Electrons at fillings 2/11, 3/10 and 1/2 of graphene's N = 1 Landau level, above a metal gate

Spin-polarized electrons on the infinite plane are confined to graphene's N = 1 Landau level, with ν particles per flux quantum. Lengths are in magnetic lengths ℓ, and energies in e²/ℓ. A metal plane at distance 3 gives each charge an opposite image. The pair potential is v(r) = 1/r − 1/√(r² + 36), with transform v̂(k) = 2π(1 − exp(−6k))/k. The level's form factor is F = 1 − (1/4)x, with x = k². We bound ε, the least interaction energy per particle less the uniform mean field, in this projected model.

Bounds are rounded outwards: lower ones and their terms down, and upper ones (the trial states' energies) up. Gaps and percentages come from the printed numbers.

The guiding centres Rⱼ have a structure factor s = ⟨|Σⱼ exp(ik·Rⱼ)|²⟩/N ≥ 0, averaged over angles and without the mean density's peak. Write x = k² and [f] = ∫s f exp(−x/2) dx. A particle has on average aₘ = 2ν − 2(−1)ᵐ + [Lₘ] ≥ 0 partners of relative angular momentum m, with Laguerre's Lₘ(x). The statistics make aₘ = 0 for even m. With U = (1 − (1/4)x)² v̂/(4π), ε = ε₀ + [U]/2, where ε₀ = −½∫U exp(−x/2) dx = −0.35157, rounded down. Since s ≥ 0, any W ≤ U has [W] ≤ [U]. A certificate is a W whose moment the constraints bound from below. Interval arithmetic proves each inequality for all x > 0.

Those are the pair constraints. For three-fermion operators O, ⟨O†O + OO†⟩ ≥ 0 gives matrix conditions on the same unknowns. T2 is for a pair with odd m and a hole with angular momentum j about it, up to some m + j. Its diagonal is aₘ/4 + [ψ] ≥ 1, where ψ = 2(i!/(i + l)!) xˡ Lᵢ⁽ˡ⁾(x)² exp(−x/2), i = min(m, j) and l = |m − j|. T1 is for three particles, up to some total angular momentum, and starts with 3a₁ + a₃ ≥ 16 − 16/(3ν).

ν = 2/11.
W = 0.291L₀ + 0.139L₁ + 0.061L₂ + 0.015L₃ = 0.506 − 0.306x + 0.106x²/2 − 0.015x³/6 ≤ U

x | 0.5 | 1 | 1.7 | 4 | 7.5 | 10 | 15
U | 0.5336 | 0.2806 | 0.1267 | 0 | 0.1398 | 0.3558 | 0.9763
W | 0.3659 | 0.2505 | 0.1267 | −0.0300 | 0.1376 | 0.2460 | −0.5965

So [W] = 0.396 − 1.012ν + 0.139a₁ + 0.015a₃, and ε ≥ −0.35157 + 0.10600 = −0.24557.

ν = 3/10. Use T2 for m = 1 and j = 2, with ψ = x(2 − x)² exp(−x/2). The optimum with pair constraints alone violates it, with a₁/4 + [ψ] = 0.909.
W = 0.2367L₀ + 0.10945L₁ + 0.0381L₂ + 0.0036L₃ + 0.019ψ = 0.38785 − 0.19645x + 0.0489x²/2 − 0.0036x³/6 + 0.019ψ ≤ U

x | 0.5 | 1 | 2.2 | 4 | 6.3 | 12.3
U | 0.5336 | 0.2806 | 0.0683 | 0 | 0.0659 | 0.6138
W | 0.3123 | 0.2268 | 0.0682 | −0.0040 | 0.0654 | 0.6069

So [W] = 0.3425 − 0.7757ν + 0.1047a₁ + 0.0036a₃ + 0.019(a₁/4 + [ψ] − 1), and ε ≥ −0.35157 + 0.05489 = −0.29668.

ν = 1/2. Use T2 for m = 1 and j = 4, with ψ = (1/12)x³(4 − x)² exp(−x/2). The optimum with pair constraints alone violates it, with a₁/4 + [ψ] = 0.577.
W = 0.326L₀ + 0.191L₁ + 0.077L₂ + 0.06L₃ + 0.02L₄ − 0.002L₆ + 0.044ψ = 0.672 − 0.593x + 0.347x²/2 − 0.1x³/6 − 0.01x⁴/24 + 0.012x⁵/120 − 0.002x⁶/720 + 0.044ψ ≤ U

x | 0.5 | 1 | 2.4 | 5 | 7 | 10 | 18.9
U | 0.5336 | 0.2806 | 0.0516 | 0.0140 | 0.1063 | 0.3558 | 1.596
W | 0.4211 | 0.2555 | 0.0505 | 0.0075 | 0.0011 | −0.6297 | 0.7373

So [W] = 0.032 + 0.044(a₁/4 + [ψ] − 1) + 0.06(3a₁ + a₃ − 16/3), and ε ≥ −0.35157 + 0.01600 = −0.33557.

Upper bounds come from Hartree–Fock states. Uniform occupation gives νε₀, and each density wave adds its direct energy less its exchange. One crystal that converged poorly is left out.

State | ν = 2/11 | ν = 3/10 | ν = 1/2
uniform occupation | −0.0639 | −0.1054 | −0.1757
stripes | −0.1820 (period 5) | −0.2303 (period 4.4) | −0.2745 (period 4.1)
triangular Wigner crystal | −0.2184 | −0.2623 | −0.2839
triangular crystal of 2-particle bubbles | −0.1160 | −0.2063 | −0.2747
triangular crystal of 3-particle bubbles | – | – | −0.2567

Optimized lower bounds follow, first from the pair constraints up to a given m, and last with one group of them left out.

Constraints | ν = 2/11 | ν = 3/10 | ν = 1/2 | Time
s ≥ 0 alone | −0.3516 | −0.3516 | −0.3516 | –
m ≤ 1 | −0.3120 | −0.3347 | −0.3516 | 0.03 s
m ≤ 3 | −0.2454 | −0.2992 | −0.3516 | 0.04 s
m ≤ 5 | −0.2342 | −0.2984 | −0.3516 | 0.05 s
m ≤ 7 | −0.2317 | −0.2978 | −0.3472 | 0.09 s
m ≤ 11 | −0.2314 | −0.2975 | −0.3470 | 0.07 s
m ≤ 15 | −0.2314 | −0.2973 | −0.3469 | 0.1 s
m ≤ 19 | −0.2313 | −0.2973 | −0.3469 | 0.1 s
pairs and T1 to 15 | −0.2313 | −0.2973 | −0.3281 | 0.2 s
pairs and T2 to 4 | −0.2313 | −0.2961 | −0.3452 | 0.1 s
pairs and T2 to 10 | −0.2312 | −0.2898 | −0.3230 | 0.4 s
pairs and T1 to 15 and T2 to 16 | −0.2306 | −0.2874 | −0.3215 | 1.4 s
m ≤ 19 without the statistics' zeros | −0.2314 | −0.2978 | −0.3498 | –
m ≤ 19 without aₘ ≥ 0 | −0.3443 | −0.3454 | −0.3472 | –

With gaps relative to the best trial state's gain over uniform occupation:
At ν = 2/11, −0.2306 ≤ ε ≤ −0.2184 (7.9%); T1 and T2 close 5.4% of the gap that pairs leave.
At ν = 3/10, −0.2874 ≤ ε ≤ −0.2623 (16%); T1 and T2 close 28% of the gap that pairs leave.
At ν = 1/2, −0.3215 ≤ ε ≤ −0.2839 (35%); T1 and T2 close 40% of the gap that pairs leave.

The first amplitudes at the relaxations' optima are uncertified, and 0 means under 0.0005.

m | 1 | 3 | 5 | 7
pseudopotential Vₘ | 0.343 | 0.155 | 0.0954 | 0.0676
ν = 2/11: aₘ with pair constraints | 0 | 0 | 0 | 0
with T1 and T2 | 0 | 0 | 0 | 0.58
in the best trial state | 0.01 | 0.09 | 0.46 | 1.09
ν = 3/10: aₘ with pair constraints | 0 | 0 | 3.73 | 2.56
with T1 and T2 | 0 | 0.81 | 2.51 | 1.28
in the best trial state | 0.17 | 1.05 | 1.92 | 1.68
ν = 1/2: aₘ with pair constraints | 0.17 | 4.62 | 1.64 | 0
with T1 and T2 | 0.71 | 3.20 | 2.04 | 1.27
in the best trial state | 1.17 | 2.58 | 1.99 | 1.50